⁴³Sc in the f7/2–p3/2–p1/2–f5/2 shell model with a Gaussian force, spin 11/2

⁴³Sc is modelled as one proton and two neutrons outside an inert ⁴⁰Ca core, in the finite basis of the orbits 0f7/2, 1p3/2, 1p1/2 and 0f5/2 at ε = 0, 2.1, 4 and 6.5 MeV. They interact only through the force v exp(−r₁₂²/b²), for oscillator orbitals of length b, with v = −30, −30, 6 and 6 MeV in triplet-even, singlet-even, triplet-odd and singlet-odd states. Bound E, the lowest of the 52 levels with spin I = 11/2.

Bounds are rounded outwards (lower ones down, upper ones up). Gaps come from the printed numbers.

Some diagonal elements of the interaction V, in MeV:
f7/2–f7/2, J = 0…7: −1.79, −0.94, −0.65, −0.77, −0.28, −0.79, −0.14, −1.94
f7/2–p3/2, J = 2…5: −0.67, −0.93, −0.42, −1.92 (T = 0) and −1.10, −0.08, −0.35, 0.22 (T = 1)
p3/2–p3/2, J = 0…3: −1.77, −1.03, −0.44, −1.75
Between J = 0 pairs in f7/2, p3/2, p1/2, f5/2, V ≈ [−1.79, −0.64, −0.49, −1.93; −0.64, −1.77, −1.41, −0.59; −0.49, −1.41, −0.78, −0.37; −1.93, −0.59, −0.37, −1.23].

Average over all determinants of protons (f7/2)¹, neutrons (f7/2)². Pair counts times means of the unrounded V, isospin 0 then 1, are (9/8)·(−1.278) + 1.875·(−0.335) for f7/2–f7/2. With Σε = 0, this centroid, taken without regard to spin, is −2.07.

H is the sum over 3 pairs of V + (ε₁ + ε₂)/2, whose lowest eigenvalues, with their (J, T), are at least −2.650 (0, 1), −2.120 (1, 0), −1.941 (7, 0) and −1.655 (3, 0). So E ≥ 3·(−2.650) ≥ −7.95.

Minimizing ⟨H⟩ over two-body density matrices that obey necessary conditions gives a lower bound. Coupled to good angular momentum, the matrix has 195 entries, with ⟨I²⟩ = 143/4 (which fixes the spin only on average) and ⟨T²⟩ ≥ 3/4. D, Q and G require ⟨O†O⟩ ≥ 0 for O = aa, a†a† and a†a, and T1 and T2 require ⟨O†O + OO†⟩ ≥ 0 for a†a†a† and a†a†a, in blocks labelled by the rank and isospin of O. Where a row's optimum clearly violates a block not yet imposed, one is named.
conditions | blocks, largest size | E ≥ | gap | violated eigenvalue | time
D | 14, 8 | −6.95 | 154% | G(1, 1): −0.023 | 60 ms
DQ | 28, 8 | −6.95 | 154% | G(1, 1): −0.023 | 0.1 s
DG | 30, 13 | −6.28 | 119% | T2(7/2, 1/2): −0.064 | 0.2 s
DQG | 44, 13 | −6.28 | 119% | T2(7/2, 1/2): −0.064 | 0.3 s
+T1 | 63, 61 | −6.28 | 119% | T2(7/2, 1/2): −0.064 | 2 s
+T2 | 84, 183 | −5.79 | 94% | – | 41 s
From above, diagonalization (107 states, 20 ms) gives −3.99. So −5.79 ≤ E ≤ −3.99 MeV, with the lower bound from the +T2 row, whose own certificate isn't printed. Gaps to that upper bound are shares of 1.92 MeV, the trial state's gain below the centroid.

In the trial state, the DQG certificate's squares make up its gap of 2.29 MeV (G 66%, D 34%). Of its 16 G blocks, these matter most. Listed, from unrounded values, are the lowest eigenvalue at the DQ optimum, the MeV lost if the block is dropped, its squares' value in the trial state, and the main transitions in its leading square.
block | eigenvalue | loss | value | transitions
(1, 1) | −0.02 | 0.095 | 0.50 | 73% f7/2→f7/2, 16% f5/2→f7/2
(1, 0) | −0.02 | 0.019 | 0.16 | 49% f5/2→f5/2, 42% f5/2→f7/2, 4% p1/2→p3/2

The orbits' occupations (uncertified), and the number of pairs in the fullest J = 0 isotriplet:
optimum | f7/2 | p3/2 | p1/2 | f5/2 | pairs
DQ | 2.67 | 0.18 | 0.05 | 0.10 | 1.58
DQG | 2.76 | 0.12 | 0.03 | 0.08 | 1.36
+T1 | 2.76 | 0.12 | 0.03 | 0.08 | 1.36
+T2 | 2.71 | 0.16 | 0.04 | 0.09 | 1.01
diagonalization | 2.54 | 0.34 | 0.06 | 0.07 | 0

The lowest level of each of these spins, with the same H, has these two lower bounds and upper bound:
I | DQG | +T2 | E ≤
1/2 | −6.22 | −6.08 | −3.66
3/2 | −6.31 | −6.14 | −4.42
5/2 | −6.39 | −6.19 | −3.33
7/2 | −6.44 | −6.20 | −5.33
9/2 | −6.46 | −6.06 | −3.54
11/2 | −6.28 | −5.79 | −3.99
13/2 | −5.85 | −5.42 | −2.84
These figures can't order I = 1/2, 3/2, 5/2, 9/2, 11/2 or 13/2 against I = 7/2.